The saturation field of a spin-(1, ½) Heisenberg strip with two sites, two hexagons and one octagon per cell

Each cell n ∈ ℤ has spins aₙ and bₙ of lengths 1 and ½ (ħ = 1), and

H = H₀ − h Sᶻ_total, with H₀ = Σₙ [aₙ·bₙ + aₙ·bₙ₊₁ + bₙ·aₙ₊₂].

Bracket h_sat, the least h at which the polarized state is a ground state.

Upper bounds are rounded up.

The polarized state has ⟨H₀⟩ = 1.5 per cell. A magnon (one spin lowered by a step) of momentum k costs an eigenvalue of h + T, where the Hermitian matrix T has

T_aa = −1.5, T_bb = −3, T_ab = 0.5√2 (1 + e^(ik) + e^(−2ik)).

With u = cos k, det(h + T) = h² − 4.5h − 4u³ − 2u² + 2u + 4. This is h(h − 4.5) at k = 0 and h² − 4.5h + 4 at k = π. Over all k, the largest root in h occurs at k = 0. Below it a magnon lowers the energy, so h_sat ≥ h₁ = 4.5, where det(h + T) = −4(u − 1)(u² + 1.5u + 1).

For each spin let ν = s − Sᶻ and β = S⁺/√(2s). Then, summing the quadratic form over sites, H = const + β†(h + T)β + V, with

V = Σₙ [ν(aₙ)ν(bₙ) + ν(aₙ)ν(bₙ₊₁) + ν(bₙ)ν(aₙ₊₂) + (h − 1.5) ν(aₙ)(ν(aₙ) − 1)/2].

At h = 4.5, with |A|² = A†A, β†(h + T)β = Σₙ [(1/2) |a⁺ₙ + b⁺ₙ|² + (1/2) |a⁺ₙ + b⁺ₙ₊₁|² + (1/2) |b⁺ₙ + a⁺ₙ₊₂|²]. Every part is nonnegative at h₁, so h_sat = h₁ exactly.

For comparison, H is the sum of the translates of

K = (1/2) (a₁·b₁ + a₂·b₂) + a₁·b₂ + b₁·a₃ − h[(1/3) (aᶻ₁ + aᶻ₂ + aᶻ₃) + (1/2) (bᶻ₁ + bᶻ₂)],

whose polarized state lies below all its states with 1, 2, 3 and 4 magnons beyond h ≈ 4.8454, 4.292, 3.241 and 2.596 respectively (no larger number needs more than the highest of these), so h_sat ≤ 4.846. Adding to K the best terms that cancel between translates gives 4.50001.

With coupling g on bₙ·aₙ₊₂, the cluster b₁…b₄ confirms each h₁ as h_sat to 0.00001:

g | h₁ | reached at
−1 | 2.6460 | k ≈ 0.357π
0.25 | 3.375 | k = 0
0.5 | 3.75 | k = 0
1.5 | 5.25 | k = 0
2 | 6 | k = 0
3 | 7.5 | k = 0